BeHe₃⁹⁺ as a triangle with a tail: a two-sided bound from Temple's inequality, with the next level bounded by Sturmians

An electron moves around these fixed nuclei, with positions (x, y, z) in bohr:
  1: charge 4 at (0.026, 0, 0)
  2: charge 2 at (−0.32, 0.2, 0)
  3: charge 2 at (−0.32, −0.2, 0)
  4: charge 2 at (0.435, 0, 0)
E is the ground-state energy. In atomic units, without the constant repulsion between the nuclei, H = −∇²/2 + V, where V is the sum over the nuclei of −(charge)/(distance from the nucleus). Write Δ for ∇².
A variational calculation with many Gaussians gives E ≈ −22.295 (computed). It guides the search, but the proof does not rely on it. The task is to bound E from both sides, without a basis set. Proved bounds are rounded outwards at each step, and the window comes from the printed bounds.

Let E₁ be the next level among states that are even in y and z, as the lowest one is. On these states (H − E)(H − E₁) ≥ 0, as no level lies between. For a trial state with mean ⟨H⟩ < E₁ and variance σ² = ⟨H²⟩ − ⟨H⟩², that gives
  ⟨H⟩ − σ²/(E₁ − ⟨H⟩) ≤ E ≤ ⟨H⟩ (Temple's inequality).
E₁ may be replaced by a proved lower bound that is still above ⟨H⟩, but not by a variational estimate, which is too high. So first bound E₁ from below.

Let T = (k² − ∇²)/2. By the Birman–Schwinger principle, H has as many levels below −k²/2 as −kT⁻¹V has eigenvalues above k. For one nucleus of charge Z, that operator's eigenvalues are Z/n, and its eigenfunctions are the Sturmians of shell n, which are hydrogen-like orbitals that all have the exponent k. Keep the shells n ≤ N on each nucleus, and raise its other eigenvalues to Z/(N + 1). In the inner product ⟨f|T|g⟩, that gives
  −kT⁻¹V ≤ C + F,
where the number C is the sum of Z/(N + 1) over the nuclei, and F is the sum of Z(1/n − 1/(N + 1)) times the projection on each shell that is kept. F has finite rank, so its eigenvalues are those of a small matrix of the Sturmians' overlaps. These are polynomials times exponentials, such as (1 + kR) exp(−kR) for two 1s Sturmians a distance R apart. If C plus F's second largest eigenvalue on these states is at most k, then E₁ ≥ −k²/2. Each step tries one more shell on each group of nuclei, up to N = 3, and keeps the best if it gains enough. Here are the smallest such k, rounded up, as shells are added, where N is listed for the groups of nuclei {1}, {2, 3} and {4}:
  N | size of the matrix | C | k | F's two largest eigenvalues | −k²/2, rounded down
  1, 1, 1 | 3 | 5.000 | 6.07 | 2.456, 1.065 | −18.5
  2, 1, 1 | 5 | 4.333 | 5.89 | 3.130, 1.547 | −17.4
  1, 2, 1 | 6 | 4.333 | 5.7 | 3.012, 1.357 | −16.3 (kept)
  1, 1, 2 | 5 | 4.667 | 5.93 | 2.658, 1.256 | −17.6
  2, 2, 1 | 8 | 3.667 | 5.51 | 3.710, 1.842 | −15.2
  1, 3, 1 | 12 | 4.000 | 5.62 | 3.335, 1.616 | −15.8
  1, 2, 2 | 8 | 4.000 | 5.47 | 3.265, 1.465 | −15.0 (kept)
  2, 2, 2 | 10 | 3.333 | 5.3 | 3.972, 1.962 | −14.1 (kept)
  1, 3, 2 | 14 | 3.667 | 5.38 | 3.600, 1.710 | −14.5
  1, 2, 3 | 12 | 3.833 | 5.4 | 3.430, 1.563 | −14.6
  3, 2, 2 | 14 | 3.000 | 5.26 | 4.317, 2.260 | −13.9
  2, 3, 2 | 16 | 3.000 | 5.22 | 4.309, 2.218 | −13.7 (kept)
  2, 2, 3 | 14 | 3.167 | 5.24 | 4.139, 2.069 | −13.8
One more step, not shown, raises the bound by less than 5% of its distance from the computed E, so it is not kept. At k = 5.22, the condition was verified in interval arithmetic, which proves E₁ ≥ −13.7.

Terms that are alike share a coefficient, and are written as sums:
  Σ is over all the nuclei
  Σ_A is over nucleus 1
  Σ_K is over the pairs (1, 2) and (1, 3), 0.40 apart
  Σ_L is over the pair (1, 4), 0.41 apart
  Σ_M is over the pair (2, 3), 0.40 apart
  Σ_T is over the triple (1, 2, 3)
Inside a sum, a, b and d are the electron's distances from the first, second and third nucleus. So |∇a| = 1 and Δa = 2/a, and c = ∇a·∇b is the cosine of the angle between the directions to the two nuclei. Also r² = x² + y² + z².

Now take ψ = P, with P a combination of Slater-like functions, so that Hψ = VP − ΔP/2. The variance is the mean square of Hψ/ψ − ⟨H⟩, the deviation of the local energy. The tables of regions show where that is large, but do not steer the search. Each round scans a fixed list of functions, with exponents and constants sized from the variational calculation, skipping any that are nearly combinations of those in use. Of the candidates that do not raise ⟨H⟩ too far, it keeps the one that gives the least σ². The others shown are sampled afterwards, favouring a low σ² or ⟨H⟩ but leaving out near-ties with the one kept. These rounds are only computed, and the last state is then treated rigorously.

Using the computed E, draw an exponent at random near 0.9√(−2E), and round it. Start with equal orbitals on all the nuclei, P = Σ(exp(−5.7a)).
Then ⟨H⟩ ≈ −19.9 and σ² ≈ 150. Temple's correction is about 150/6.2 ≈ 24.

Round 1. The variance comes from these regions:
  region | probability | share of σ² | mean deviation there
  within 0.1 of nucleus 1 | 3% | 1% | −7
  within 0.1 of nucleus 2 or 3 | 4% | 48% | 28
  within 0.1 of nucleus 4 | 2% | 30% | 38
  in between | 86% | 21% | −2
  over 0.5 from every nucleus | 5% | under 0.5% | −0.9
Some of the candidates have these Laplacians:
  f = Σ_K(b exp(−5.7a)), Δf = Σ_K((2/b − 11.4b/a + 32.49b − 11.4c) exp(−5.7a)).
  f = exp(−5.7√(0.1 + r²)), Δf = (32.49r²/(0.1 + r²) + 5.7r²/((0.1 + r²)√(0.1 + r²)) − 17.1/√(0.1 + r²)) exp(−5.7√(0.1 + r²)).
  f = Σ_M((a² − b²) exp(−10a) + (b² − a²) exp(−10b)), Δf = Σ_M((−60a + 20b²/a + 100a² − 100b² + 40bc) exp(−10a) + (20a²/b − 60b − 100a² + 40ac + 100b²) exp(−10b)).
  f = Σ_K(exp(−4.56a − 1.14b)), Δf = Σ_K((−9.12/a − 2.28/b + 1.2996(17 + 8c)) exp(−4.56a − 1.14b)).
With the coefficients that minimize σ² for each of the 90 candidates, the results include:
  function | its coefficient | ⟨H⟩ | σ²
  Σ_K(b exp(−5.7a)) | 4.3 | −21.31 | 48.9
  exp(−5.7√(0.1 + r²)) | 10 | −21.74 | 38.6
  Σ_M((a² − b²) exp(−10a) + (b² − a²) exp(−10b)) | 2.6 | −20.44 | 84.8
  Σ_K(exp(−4.56a − 1.14b)) | 6.3 | −22.21 | 8.07
Keep Σ_K(exp(−4.56a − 1.14b)). Rounded, P = Σ(exp(−5.7a)) + 6 Σ_K(exp(−4.56a − 1.14b)).
Then ⟨H⟩ ≈ −22.22 and σ² ≈ 8.1. Temple's correction is about 8.1/8.5 ≈ 0.95.

Round 2. The variance comes from these regions:
  region | probability | share of σ² | mean deviation there
  within 0.1 of nucleus 1 | 6% | 59% | 6
  within 0.1 of nucleus 2 or 3 | 2% | 4% | 0.8
  within 0.1 of nucleus 4 | under 0.5% | 7% | 6
  in between | 87% | 29% | −0.5
  over 0.5 from every nucleus | 5% | 1% | 1.0
Some of the candidates have these Laplacians:
  f = Σ_M((a − b) exp(−5.7a) + (b − a) exp(−5.7b)), Δf = Σ_M((2/a − 11.4(a − b)/a − 2/b + 11.4(c − 1) + 32.49(a − b)) exp(−5.7a) + (−2/a + 2/b − 11.4(b − a)/b + 11.4(c − 1) + 32.49(b − a)) exp(−5.7b)).
  f = Σ_L(exp(−5.7a − 2.85b)), Δf = Σ_L((−11.4/a − 5.7/b + 8.1225(5 + 4c)) exp(−5.7a − 2.85b)).
  f = Σ_L((a + b)² exp(−2.85a − 2.85b)), Δf = Σ_L((4(a + b)/a − 5.7(a + b)²/a + 4(a + b)/b − 5.7(a + b)²/b + 4(1 + c) − 22.8(1 + c)(a + b) + 16.245(1 + c)(a + b)²) exp(−2.85a − 2.85b)).
  f = Σ_K(exp(−1.14a − 4.56b)), Δf = Σ_K((−2.28/a − 9.12/b + 1.2996(17 + 8c)) exp(−1.14a − 4.56b)).
  f = Σ_A(a² exp(−10a)), Δf = Σ_A((6 − 60a + 100a²) exp(−10a)).
With the coefficients that minimize σ² for each of the 89 candidates, the results include:
  function | its coefficient | ⟨H⟩ | σ²
  Σ_M((a − b) exp(−5.7a) + (b − a) exp(−5.7b)) | 0.49 | −22.225 | 7.70
  Σ_L(exp(−5.7a − 2.85b)) | −1.1 | −22.207 | 7.93
  Σ_L((a + b)² exp(−2.85a − 2.85b)) | 2.2 | −22.162 | 6.86
  Σ_K(exp(−1.14a − 4.56b)) | 4.3 | −22.155 | 5.21
  exp(−5.7√(0.1 + r²)) | 7.0 | −22.249 | 2.23
  Σ_A(a² exp(−10a)) | 67 | −22.262 | 2.99
Keep exp(−5.7√(0.1 + r²)). Rounded, P = Σ(exp(−5.7a)) + 5 Σ_K(exp(−4.56a − 1.14b)) + 7 exp(−5.7√(0.1 + r²)).
Then ⟨H⟩ ≈ −22.25 and σ² ≈ 2.3. Temple's correction is about 2.3/8.6 ≈ 0.27.

Round 3. The variance comes from these regions:
  region | probability | share of σ² | mean deviation there
  within 0.1 of nucleus 1 | 6% | 9% | −0.4
  within 0.1 of nucleus 2 or 3 | 2% | 6% | −1.2
  within 0.1 of nucleus 4 | under 0.5% | 12% | 3
  in between | 87% | 66% | −0.1
  over 0.5 from every nucleus | 5% | 7% | 1.6
Some of the candidates have these Laplacians:
  f = Σ_L(a exp(−5.7b)), Δf = Σ_L((2/a − 11.4a/b + 32.49a − 11.4c) exp(−5.7b)).
  f = x² exp(−10√(0.1 + r²)), Δf = (2 + 100r²x²/(0.1 + r²) + 10r²x²/((0.1 + r²)√(0.1 + r²)) − 70x²/√(0.1 + r²)) exp(−10√(0.1 + r²)).
  f = Σ_L(b exp(−5.7a)), Δf = Σ_L((2/b − 11.4b/a + 32.49b − 11.4c) exp(−5.7a)).
With the coefficients that minimize σ² for each of the 88 candidates, the results include:
  function | its coefficient | ⟨H⟩ | σ²
  Σ_L(a exp(−5.7b)) | −0.93 | −22.254 | 1.74
  x² exp(−10√(0.1 + r²)) | 270 | −22.271 | 1.00
  Σ_L(b exp(−5.7a)) | −6.7 | −22.270 | 1.15
Keep x² exp(−10√(0.1 + r²)). Rounded, P = Σ(exp(−5.7a)) + 6 Σ_K(exp(−4.56a − 1.14b)) + 6 exp(−5.7√(0.1 + r²)) + 270x² exp(−10√(0.1 + r²)).
Then ⟨H⟩ ≈ −22.27 and σ² ≈ 1.0. Temple's correction is about 1.0/8.6 ≈ 0.12.

Round 4. The variance comes from these regions:
  region | probability | share of σ² | mean deviation there
  within 0.1 of nucleus 1 | 6% | 17% | 0.1
  within 0.1 of nucleus 2 or 3 | 2% | 8% | −1.9
  within 0.1 of nucleus 4 | under 0.5% | 9% | 1.2
  in between | 87% | 57% | within ±0.05
  over 0.5 from every nucleus | 5% | 9% | 1.2
Some of the candidates have these Laplacians:
  f = exp(−5.7√(0.2 + r²)), Δf = (32.49r²/(0.2 + r²) + 5.7r²/((0.2 + r²)√(0.2 + r²)) − 17.1/√(0.2 + r²)) exp(−5.7√(0.2 + r²)).
  f = r² exp(−5.7√(0.1 + r²)), Δf = (6 + 32.49r⁴/(0.1 + r²) + 5.7r⁴/((0.1 + r²)√(0.1 + r²)) − 39.9r²/√(0.1 + r²)) exp(−5.7√(0.1 + r²)).
  f = Σ_K(exp(−5.7a − 2.85b)), Δf = Σ_K((−11.4/a − 5.7/b + 8.1225(5 + 4c)) exp(−5.7a − 2.85b)).
  f = Σ_L(b² exp(−5.7a)), Δf = Σ_L((6 − 11.4b²/a + 32.49b² − 22.8bc) exp(−5.7a)).
With the coefficients that minimize σ² for each of the 87 candidates, the results include:
  function | its coefficient | ⟨H⟩ | σ²
  exp(−5.7√(0.2 + r²)) | −8.2 | −22.280 | 0.919
  r² exp(−5.7√(0.1 + r²)) | −6.5 | −22.286 | 0.812
  Σ_K(exp(−5.7a − 2.85b)) | −1.2 | −22.268 | 0.926
  Σ_L(b exp(−5.7a)) | −4.8 | −22.284 | 0.548
  Σ_L(b² exp(−5.7a)) | −4.5 | −22.278 | 0.533
Keep Σ_L(b² exp(−5.7a)). Rounded, P = Σ(exp(−5.7a)) + 7 Σ_K(exp(−4.56a − 1.14b)) + 6.5 exp(−5.7√(0.1 + r²)) + 260x² exp(−10√(0.1 + r²)) − 4.5 Σ_L(b² exp(−5.7a)).
Then ⟨H⟩ ≈ −22.279 and σ² ≈ 0.54. Temple's correction is about 0.54/8.6 ≈ 0.063.

Round 5. The variance comes from these regions:
  region | probability | share of σ² | mean deviation there
  within 0.1 of nucleus 1 | 6% | 6% | 0.3
  within 0.1 of nucleus 2 or 3 | 2% | 12% | −1.6
  within 0.1 of nucleus 4 | under 0.5% | 10% | within ±0.05
  in between | 88% | 70% | within ±0.05
  over 0.5 from every nucleus | 4% | 2% | 0.29
Some of the candidates have these Laplacians:
  f = Σ_K(exp(−2.85a − 2.85b)), Δf = Σ_K((−5.7/a − 5.7/b + 16.245(1 + c)) exp(−2.85a − 2.85b)).
  f = Σ_L(exp(−4.56a − 1.14b)), Δf = Σ_L((−9.12/a − 2.28/b + 1.2996(17 + 8c)) exp(−4.56a − 1.14b)).
  f = z² exp(−10√(0.2 + r²)), Δf = (2 + 100r²z²/(0.2 + r²) + 10r²z²/((0.2 + r²)√(0.2 + r²)) − 70z²/√(0.2 + r²)) exp(−10√(0.2 + r²)).
With the coefficients that minimize σ² for each of the 86 candidates, the results include:
  function | its coefficient | ⟨H⟩ | σ²
  Σ_T(exp(−1.9a − 1.9b − 1.9d)) | 2.4 | −22.290 | 0.377
  Σ_K(exp(−2.85a − 2.85b)) | 1.1 | −22.288 | 0.425
  Σ_K(exp(−1.14a − 4.56b)) | 0.58 | −22.289 | 0.415
  Σ_L(exp(−4.56a − 1.14b)) | no gain (meaning under about 1%)
  z² exp(−10√(0.2 + r²)) | no gain
Keep Σ_T(exp(−1.9a − 1.9b − 1.9d)). Rounded, P = Σ(exp(−5.7a)) + 7.6 Σ_K(exp(−4.56a − 1.14b)) + 5.5 exp(−5.7√(0.1 + r²)) + 200x² exp(−10√(0.1 + r²)) − 6 Σ_L(b² exp(−5.7a)) + 2.4 Σ_T(exp(−1.9a − 1.9b − 1.9d)).
Then ⟨H⟩ ≈ −22.290 and σ² ≈ 0.38. Temple's correction is about 0.38/8.6 ≈ 0.044.
One more round still finds a gain, but only five rounds were planned, so stop here.

For the last state kept, integration with interval arithmetic on boxes, with separate bounds at the nuclei and far away, gives −22.2934 ≤ ⟨H⟩ ≤ −22.2863 and σ² ≤ 0.389. Temple's correction is at most 0.389/8.58 ≤ 0.0454, which proves −22.3388 ≤ E ≤ −22.2863, a window of 0.053.